Casimir bounds for spins 1/2 on a polyhedron of 6 triangles, 3 quadrilaterals and 1 hexagon

All 10 sites have spin s = 1/2. H = Σ J Sᵢ·Sⱼ over 18 bonds:
J = 2 on 1–2, 1–7, 2–3, 3–10, 7–9, 9–10
J = 1 on 1–6, 2–4, 2–6, 3–4, 4–5, 4–10, 5–6, 5–8, 6–7, 7–8, 8–9, 8–10
Bound E₀, the lowest of its 1024 energies, by splitting H into solvable pieces.

Bounds are rounded outwards (lower ones down, upper ones up). Gaps, the slack and its shares come from the printed numbers.

If H is a sum of pieces, E₀ is at least the sum of their lowest eigenvalues. S(A) sums the spins on the sites A, so S(A)² = Σ s(s+1) + 2Σ Sᵢ·Sⱼ. Two such spins of sizes a and b, coupled to c (written a ⊗ b → c), have S(A)·S(B) = [c(c+1) − a(a+1) − b(b+1)]/2. Images are under the 6 symmetries generated by (1 3)(4 6)(7 10) and (1 9)(2 10)(6 8).

Minimizing each bond, E₀ ≥ −6×2×(1/2)×(1/2 + 1) − 12×(1/2)×(1/2 + 1) = −18. That would need S₂·S(1,3,4,6) = −4×0.75 = −3, below its minimum −1.5.

A star is a site with some of its neighbours. A linear program shares the couplings among stars:
  S₂·S(1,3,4,6) ≥ −(1/2)×(2 + 1) = −1.5; likewise S₇·S(1,6,8,9) and S₁₀·S(3,4,8,9)
  S₁·S(2,6,7) ≥ −(1/2)×(3/2 + 1) = −1.25; likewise S₃·S(2,4,10) and S₉·S(7,8,10)
  S₅·S(4,6,8) ≥ −(1/2)×(3/2 + 1) = −1.25
Pairs in several pieces get their full J: 2×1 = 2 on 1–2 (and pairs equivalent by symmetry). So E₀ ≥ −3×1.5 − 3×1.25 − 1.25 = −9.5. No weights do better: ⟨Sᵢ·Sⱼ⟩ = −0.5 on 1–2, 1–7, 2–3, 3–10, 7–9, 9–10; −0.25 on 1–6, 2–4, 2–6, 3–4, 4–10, 6–7, 7–8, 8–9, 8–10; −5/12 on 4–5, 5–6, 5–8 obeys all such inequalities at this energy. But it makes S(1,2,6)² = 2.25 + 2×(−0.5 − 2×0.25) = 0.25, below its minimum 0.75.

Adding triangles:
  0.5 S₂·S(1,3,4,6) ≥ −0.5×(1/2)×(2 + 1) = −0.75; likewise S₇·S(1,6,8,9) and S₁₀·S(3,4,8,9)
  S₅·S(4,6,8) ≥ −(1/2)×(3/2 + 1) = −1.25
  S₁·S(2,7) ≥ −(1/2)×(1 + 1) = −1; likewise S₃·S(2,10) and S₉·S(7,10)
  0.25 S(1,2,6)² ≥ 0.25×(1/2)×(3/2) = 0.1875; likewise S(1,6,7)², S(2,3,4)², S(3,4,10)², S(7,8,9)² and S(8,9,10)²
Pairs in several pieces get their full J: 1 + 2×0.5 = 2 on 1–2; 2×0.5 = 1 on 1–6, 2–4 (and pairs equivalent by symmetry). Subtract the squares' s(s+1) terms, 4.5×0.75 = 3.375. So E₀ ≥ −3×0.75 − 1.25 − 3×1 + 6×0.1875 − 3.375 = −8.75. Bicliques such as S(1,6)·S(2,7) gain nothing.

S(A)², S(B)² and S(A)·S(B) commute, so mixed pieces are solvable too, bonded or not:
  −(1/6) S(1,6)·S(3,4,8,9) + (1/6) S(1,6)² is least at 1 ⊗ 2 → 3: −(1/6)×2 + (1/6)×2 = 0 [3 images]
  S₂·S(1,3,4) + (1/6) S(1,3,4)² is least at 1/2 ⊗ 3/2 → 1: (−5/4) + (1/6)×(15/4) = −5/8 [6 images]
  S₅·S(4,6,8) + (1/6) S(4,6,8)² is least at 1/2 ⊗ 3/2 → 1: (−5/4) + (1/6)×(15/4) = −5/8
  −(1/3) S₁·S₃ ≥ −(1/3)×(1/2)×(1/2) = −1/12; likewise S₁·S₉ and S₃·S₉
Pairs in several pieces get their full J: 2×1 = 2 on 1–2; 2×1/3 − 2×1/6 − 1/3 = 0 on 1–3; 1/3 − 2×1/6 = 0 on 1–4, 4–6; 3×1/3 = 1 on 1–6 (and pairs equivalent by symmetry). Subtract the squares' s(s+1) terms, (9/2)×(3/4) = 27/8. So E₀ ≥ −6×5/8 − 5/8 − 3×1/12 − 27/8 = −8.

Any state's mean energy bounds E₀ from above. A collinear state with 2, 5, 7, 10 down frustrates 1–6, 3–4, 8–9 and gives −6×0.5 − 9×0.25 + 3×0.25 = −4.5. In a coupled state Sᵢ acts as gᵢS(A) (projection theorem), with g = 1 at first. Joining A to B adds the energy K times the product S(A)·S(B), where K = Σ J gᵢgⱼ over the bonds between them:
  Align S(2,7) to 1: g = 1/2.
  Align S(3,9) to 1: g = 1/2.
  Align S(4,6,8) to 3/2: g = 1/3.
  S(4,6,8) with S₅, 3/2 ⊗ 1/2 → 1: product (2 − 3.75 − 0.75)/2 = −1.25, K = 3×1×(1/3) = 1, energy −1.25; g scales by (3.75 − 1.25)/2 = 5/4 and −1/4.
  S(3,9) with S(4,5,6,8), 1 ⊗ 1 → 2: product (6 − 2 − 2)/2 = 1, K = 2×1×(5/12)×(1/2) = 5/12, energy 5/12; g scales by 1/2 and 1/2.
  S(3,4,5,6,8,9) with S₁₀, 2 ⊗ 1/2 → 3/2: product (3.75 − 6 − 0.75)/2 = −1.5, K = 2×2×(1/4) + 2×1×(5/24) = 17/12, energy −2.125; g scales by (6 − 1.5)/3.75 = 6/5 and −1/5.
  S₁ with S(3,4,5,6,8,9,10), 1/2 ⊗ 3/2 → 2: product (6 − 0.75 − 3.75)/2 = 0.75, K = 1×(1/4) = 0.25, energy 0.1875; g scales by (0.75 + 0.75)/6 = 1/4 and 3/4.
  S(1,3,4,5,6,8,9,10) with S(2,7), 2 ⊗ 1 → 1: product (2 − 6 − 2)/2 = −3, K = 2×2×(1/4)×(1/2) + 2×2×(9/40)×(1/2) + 4×1×(3/16)×(1/2) = 1.325, energy −3.975.
So E₀ ≤ −1.25 + 5/12 − 2.125 + 0.1875 − 3.975 = −1619/240, with S = 1.

method | certified E₀ | relative gap to −7.2907
18 bonds | ≥ −18.0000 | 147%
+ 82 stars | ≥ −9.5000 | 30%
+ 6 triangles | ≥ −8.7500 | 20%
+ 6 bicliques | ≥ −8.7500 | 20%
13 pieces as above | ≥ −8.0000 | 9.7%
SDP, ⟨O†O⟩ ≥ 0 for O linear in the spins (12 moments, <0.1 s) | ≥ −13.5001 | 85%
SDP, O quadratic (132 moments, 0.1 s) | ≥ −7.3614 | 0.97%
collinear | ≤ −4.5000 | 38%
coupled | ≤ −6.7458 | 7.5%
diagonalization (blocks ≤ 90, <0.1 s) | −7.2908 to −7.2907 | 0

Uncertified ⟨Sᵢ·Sⱼ⟩, averaged over images, in the ground state (coupled state in brackets): −0.431 (−0.363) on 1–2, 0.190 (0.201) on 1–6, −0.241 (−0.292) on 2–4, −0.412 (−0.417) on 4–5. The last split's slack, −7.2907 + 8 = 0.7093, divides among its pieces by how far their means in that state (from unrounded correlations) exceed their minima:
piece | mean | minimum | share with images
S₂·S(1,3,4) + (1/6) S(1,3,4)² | −0.5366 | −0.625 | 75%
−(1/6) S(1,6)·S(3,4,8,9) + (1/6) S(1,6)² | 0.044 | 0 | 19%
−(1/3) S₁·S₃ | −0.070 | −1/12 | 6%
S₅·S(4,6,8) + (1/6) S(4,6,8)² | −0.6184 | −0.625 | 1%
Rounding makes the shares total 101%.

Diagonalization finds S = 1 for the ground state. It puts other total spins, led by 0, above −6.8234, so at least 0.4673 higher.